An exotic atom with one p̄ and three π⁻ around a charge 5

One p̄ and three π⁻, with masses rounded to 6.7 and 1, move in the continuum around a fixed point charge, with Coulomb forces alone: H = Σ (pᵢ²/(2mᵢ) − 5/rᵢ) + Σ 1/rᵢⱼ. The π⁻ are bosons. Bound the lowest energy E.

Final and intermediate bounds are rounded outwards (lower ones down, upper ones up). Gaps come from the printed bounds.

1. No repulsion. The 1s orbitals have exponents 67/2 and 5 and energies −335/4 and −25/2, so E ≥ −335/4 − 3·(25/2) = −121.25.

2. Pair projections. By Cauchy–Schwarz, 1/rᵢⱼ is at least 1/⟨rᵢⱼ⟩ times the projector on both being in 1s. For 1s exponents a and b, ⟨r⟩ = 3/(2a) + 3/(2b) − (3a² + 7ab + 3b²)/(2(a + b)³). With lengths in units of 1/5:
p̄π⁻: ⟨r⟩ = 3/13.4 + 3/2 − (3·6.7² + 7·6.7 + 3·1²)/(2·7.7³) ≤ 1.522, and 5/1.522 ≥ 3.285
π⁻π⁻: ⟨r⟩ = 35/16 ≤ 2.188, and 5/2.188 ≥ 2.285
Leaving 1s costs at least 62.81 for p̄ and 9.37 for π⁻. The projectors commute, so it's enough to list the extra energy by how many of each species stay in 1s:
(1, 3): 3·3.285 + 3·2.285 = 16.71
(1, 2): 9.37 + 2·3.285 + 2.285 = 18.225
(0, 3): 62.81 + 3·2.285 = 69.665
In all other cases the excitations alone cost more than the first row. The least is at (1, 3), so E ≥ −485/4 + 16.71 = −104.54.

3. A trial state. The orbital e^(−ar) has ⟨p²⟩ = a² and ⟨1/r⟩ = a, and repels e^(−br) by ab(a² + 3ab + b²)/(a + b)³. Use e^(−33r) for p̄ and e^(−3.4r) for π⁻.
p̄: 33²/13.4 − 5·33 ≤ −83.73
π⁻: 3.4²/2 − 5·3.4 = −11.22
p̄π⁻: ⟨1/r⟩ = 33·3.4·(33² + 3·33·3.4 + 3.4²)/36.4³ ≤ 3.344
π⁻π⁻: ⟨1/r⟩ = 5·3.4/8 = 2.125
E ≤ −83.73 − 3·11.22 + 3·3.344 + 3·2.125 ≤ −100.98.

Result: −104.54 ≤ E ≤ −100.98. The gap is 17.6% of the trial energy's rise above step 1, 20.27. The trial orbitals correspond to charges of about 4.93 for p̄ and 3.40 for π⁻.

Second case. One p̄ and three π⁻, with masses rounded to 6.7 and 1, move in the continuum around a fixed point charge, with Coulomb forces alone: H = Σ (pᵢ²/(2mᵢ) − 8/rᵢ) + Σ 1/rᵢⱼ.

1. No repulsion. The 1s orbitals have exponents 53.6 and 8 and energies −214.4 and −32, so E ≥ −214.4 − 3·32 = −310.4.

2. Pair projections. With lengths in units of 1/8:
p̄π⁻: ⟨r⟩ = 3/13.4 + 3/2 − (3·6.7² + 7·6.7 + 3·1²)/(2·7.7³) ≤ 1.522, and 8/1.522 ≥ 5.256
π⁻π⁻: ⟨r⟩ = 35/16 ≤ 2.188, and 8/2.188 ≥ 3.656
Leaving 1s costs at least 160.8 for p̄ and 24 for π⁻.
(1, 3): 3·5.256 + 3·3.656 = 26.736
(1, 2): 24 + 2·5.256 + 3.656 = 38.168
(0, 3): 160.8 + 3·3.656 = 171.768
In all other cases the excitations alone cost more than the first row. The least is at (1, 3), so E ≥ −310.4 + 26.736 ≥ −283.67.

3. A trial state. Use e^(−54r) for p̄ and e^(−6.4r) for π⁻.
p̄: 54²/13.4 − 8·54 ≤ −214.38
π⁻: 6.4²/2 − 8·6.4 = −30.72
p̄π⁻: ⟨1/r⟩ = 54·6.4·(54² + 3·54·6.4 + 6.4²)/60.4³ ≤ 6.264
π⁻π⁻: ⟨1/r⟩ = 5·6.4/8 = 4
E ≤ −214.38 − 3·30.72 + 3·6.264 + 3·4 ≤ −275.74.

Result: −283.67 ≤ E ≤ −275.74. The gap is 22.9% of the trial energy's rise above step 1, 34.66. The trial orbitals correspond to charges of about 8.06 for p̄ and 6.40 for π⁻.

Third case. Two p̄ and two π⁻, with masses rounded to 6.7 and 1, move in the continuum around a fixed point charge, with Coulomb forces alone: H = Σ (pᵢ²/(2mᵢ) − 10/rᵢ) + Σ 1/rᵢⱼ. The p̄ are spin-½ fermions.

1. No repulsion. The 1s orbitals have exponents 67 and 10 and energies −335 and −50, so E ≥ −2·335 − 2·50 = −770.

2. Pair projections. With lengths in units of 1/10:
p̄p̄: ⟨r⟩ = 35/(16·6.7) ≤ 0.3265, and 10/0.3265 ≥ 30.62
p̄π⁻: ⟨r⟩ = 3/13.4 + 3/2 − (3·6.7² + 7·6.7 + 3·1²)/(2·7.7³) ≤ 1.522, and 10/1.522 ≥ 6.57
π⁻π⁻: ⟨r⟩ = 35/16 ≤ 2.188, and 10/2.188 ≥ 4.57
Leaving 1s costs at least 251.2 for p̄ and 37.5 for π⁻.
(2, 2): 30.62 + 4·6.57 + 4.57 = 61.47
(2, 1): 37.5 + 30.62 + 2·6.57 = 81.26
(1, 2): 251.2 + 2·6.57 + 4.57 = 268.91
In all other cases the excitations alone cost more than the first row. The least is at (2, 2), so E ≥ −770 + 61.47 ≥ −708.6.

3. A trial state. Use e^(−65r) for p̄ and e^(−8r) for π⁻, with opposite spins for the two p̄.
p̄: 65²/13.4 − 10·65 ≤ −334.7
π⁻: 8²/2 − 10·8 = −48
p̄p̄: ⟨1/r⟩ = 5·65/8 ≤ 40.63
p̄π⁻: ⟨1/r⟩ = 65·8·(65² + 3·65·8 + 8²)/73³ ≤ 7.82
π⁻π⁻: ⟨1/r⟩ = 5·8/8 = 5
E ≤ −2·334.7 − 2·48 + 40.63 + 4·7.82 + 5 ≤ −688.4.

Result: −708.6 ≤ E ≤ −688.4. The gap is 24.8% of the trial energy's rise above step 1, 81.6. The trial orbitals correspond to charges of about 9.70 for p̄ and 8.00 for π⁻.

Fourth case. Two p̄ and two π⁻, with masses rounded to 6.7 and 1, move in the continuum around a fixed point charge, with Coulomb forces alone: H = Σ (pᵢ²/(2mᵢ) − 12/rᵢ) + Σ 1/rᵢⱼ. The p̄ are spin-½ fermions.

1. No repulsion. The 1s orbitals have exponents 80.4 and 12 and energies −482.4 and −72, so E ≥ −2·482.4 − 2·72 = −1108.8.

2. Pair projections. With lengths in units of 1/12:
p̄p̄: ⟨r⟩ = 35/(16·6.7) ≤ 0.3265, and 12/0.3265 ≥ 36.75
p̄π⁻: ⟨r⟩ = 3/13.4 + 3/2 − (3·6.7² + 7·6.7 + 3·1²)/(2·7.7³) ≤ 1.522, and 12/1.522 ≥ 7.88
π⁻π⁻: ⟨r⟩ = 35/16 ≤ 2.188, and 12/2.188 ≥ 5.48
Leaving 1s costs at least 361.8 for p̄ and 54 for π⁻.
(2, 2): 36.75 + 4·7.88 + 5.48 = 73.75
(2, 1): 54 + 36.75 + 2·7.88 = 106.51
(1, 2): 361.8 + 2·7.88 + 5.48 = 383.04
In all other cases the excitations alone cost more than the first row. The least is at (2, 2), so E ≥ −1108.8 + 73.75 ≥ −1035.1.

3. A trial state. Use e^(−78r) for p̄ and e^(−10r) for π⁻, with opposite spins for the two p̄.
p̄: 78²/13.4 − 12·78 ≤ −481.9
π⁻: 10²/2 − 12·10 = −70
p̄p̄: ⟨1/r⟩ = 5·78/8 = 48.75
p̄π⁻: ⟨1/r⟩ = 78·10·(78² + 3·78·10 + 10²)/88³ ≤ 9.76
π⁻π⁻: ⟨1/r⟩ = 5·10/8 = 6.25
E ≤ −2·481.9 − 2·70 + 48.75 + 4·9.76 + 6.25 ≤ −1009.7.

Result: −1035.1 ≤ E ≤ −1009.7. The gap is 25.6% of the trial energy's rise above step 1, 99.1. The trial orbitals correspond to charges of about 11.6 for p̄ and 10.0 for π⁻.